31 particles with the Riesz repulsion 1/r⁶ in a periodic 3D cell

31 identical classical particles lie in a periodic cell of volume 31, which is a 1 : 1 : 2 box. They and their images interact by v(r) = 1/r⁶. Enclose e₀, the least value of the energy per particle e.

Bounds are rounded outwards (lower ones down, upper ones up). Gaps come from the printed bounds.

The edges are 2.493, 2.493, 4.987, and the wave exp(2πik·x) with indices (n₁ n₂ n₃) has k² = q/24.866, where q = 4n₁² + 4n₂² + n₃². Take Ewald's split v = s + w with s = ∫ exp(−τr²) τ² dτ/Γ(3) over τ > π, and let a hat denote the Fourier transform. Then e = b + ½ Σ s(r) + ½ Σ m ŵ(k). The first sum is over a particle's partners and images, averaged over particles, and the second over k ≠ 0, with m = |Σ exp(2πik·x)|²/961. The constant is b = [ŵ(0) − w(0)]/2 = 2.5839. Both sums are nonnegative, so e₀ ≥ 2.58.

A Bravais lattice fits if its reciprocal basis has integer indices with determinant ±31. The best found are:
basis | q | first three r (partners) | ½ Σ s | ½ Σ m ŵ | e, at most
(2 1 −2) (1 2 3) (2 −1 3) | 24, 29, 29 | 0.982 (2), 1.033 (2), 1.109 (2) | 1.001 | 0.347 | 3.932
(2 −1 1) (1 2 −3) (1 −1 −5) | 21, 29, 33 | 0.985 (2), 1.021 (2), 1.094 (2) | 1.069 | 0.384 | 4.037
(2 −1 −2) (0 2 −3) (1 2 3) | 24, 25, 29 | 0.982 (2), 1.033 (2), 1.046 (2) | 1.0885 | 0.3742 | 4.047
(2 −1 −1) (1 0 5) (2 2 1) | 21, 29, 33 | 0.985 (2), 1.021 (2), 1.094 (2) | 1.083 | 0.387 | 4.054
The best of 304 numerical descents is lower by 0.237. A particle's nearest partners average 2.06 at 1.05–1.07, 3.61 at 1.08–1.10, 2.97 at 1.12–1.14, 0.13 at 1.19, 0.77 at 1.20–1.22 and 1.81 at 1.25, and its verified energy gives e₀ ≤ 3.695.

Following Delsarte and Yudin, move a function g(x) = Σ g_k cos(2πk·x)/31 from the first sum to the second. Both stay nonnegative if g lies below s summed over images and g_k ≥ −ŵ(k), and the bound rises by [g₀ − g(0)]/2. Linear programs find g, and Taylor bounds on boxes prove the inequality. Gaps are relative to the 1.11 between b and the upper bound. Unused waves have g_k = 0, so their ½ Σ m ŵ is dropped, which is listed for the best trial on the same scale. The relaxed (dual) optimum can give an unused wave an impossible m ≤ −0.002, and the first with k² < 5.5 is named.
q up to | waves | lower bound | gap | dropped | violated | seconds
9 | 38 | 2.735 | 86% | 27% | m(1 1 2) = −0.67 | 0.3
17 | 76 | 3.134 | 51% | 26% | m(1 0 4) = −0.27 | 0.5
29 | 174 | 3.322 | 34% | 23% | m(3 0 0) = −0.080 | 0.8
57 | 482 | 3.592 | 9.3% | 0.12% | m(3 0 5) = −0.025 | 1.4
89 | 926 | 3.610 | 7.7% | under 0.1% | m(2 0 9) = −0.047 | 4.2
121 | 1446 | 3.611 | 7.6% | under 0.1% | m(1 0 11) = −0.048 | 7.0
So 3.611 ≤ e₀ ≤ 3.695.

Some waves of the best certificate, with m averaged over those related by symmetry (uncertified; 0 means zero within the solvers' tolerance):
indices | number | q | k | ŵ | ŵ + g_k | m, relaxed | m, trial
(0 0 1) | 2 | 1 | 0.201 | 7.82 | 11.2 | 0 | 3×10⁻⁵
(0 0 2) | 2 | 4 | 0.401 | 4.08 | 6.24 | 0 | 4×10⁻⁵
(1 0 0) | 4 | 4 | 0.401 | 4.08 | 6.16 | 0 | 2×10⁻⁵
(1 0 2) | 8 | 8 | 0.567 | 1.93 | 2.93 | 0 | 0.00080
(1 0 4) | 8 | 20 | 0.897 | 0.268 | 0.243 | 0 | 0.0025
(2 0 2) | 8 | 20 | 0.897 | 0.268 | 0.170 | 0 | 0.0024
(2 1 0) | 8 | 20 | 0.897 | 0.268 | 0.11 | 0 | 0.0033
(2 1 1) | 16 | 21 | 0.919 | 0.230 | 0.069 | 0 | 0.0073
(1 1 4) | 8 | 24 | 0.982 | 0.145 | 0.063 | 0 | 0.0026
(2 1 2) | 16 | 24 | 0.982 | 0.145 | 0.014 | 0 | 0.0016
(0 0 5) | 2 | 25 | 1.003 | 0.124 | 0.113 | 0 | 0.0036
(2 0 3) | 8 | 25 | 1.003 | 0.124 | 0.022 | 0 | 0.015
(1 0 5) | 8 | 29 | 1.080 | 0.0682 | 0 | 0.026 | 0.021
(2 1 3) | 16 | 29 | 1.080 | 0.0682 | 0 | 0.31 | 0.0017
(2 0 4) | 8 | 32 | 1.134 | 0.0437 | 0 | 0.17 | 0.92
(2 2 0) | 4 | 32 | 1.134 | 0.0437 | 0 | 0.19 | 0.94
(1 1 5) | 8 | 33 | 1.152 | 0.0377 | 0 | 0.11 | 0.0018
(2 2 1) | 8 | 33 | 1.152 | 0.0377 | 0 | 0.040 | 0.00052
(0 0 6) | 2 | 36 | 1.203 | 0.0243 | 0 | 0.54 | 0.0039
(2 1 4) | 16 | 36 | 1.203 | 0.0243 | 0.0079 | 0 | 6×10⁻⁸
(2 2 2) | 8 | 36 | 1.203 | 0.0243 | 0 | 0.087 | 0.0001
Over all waves, and from unrounded values, the trial's ½ Σ (ŵ + g_k) m is 62% of the gap, with 11% from (1 0 2), and its pairs' s − g is the rest.

The infinite fcc crystal has e = 3.613. That lies within the enclosure, so no frustration is proved.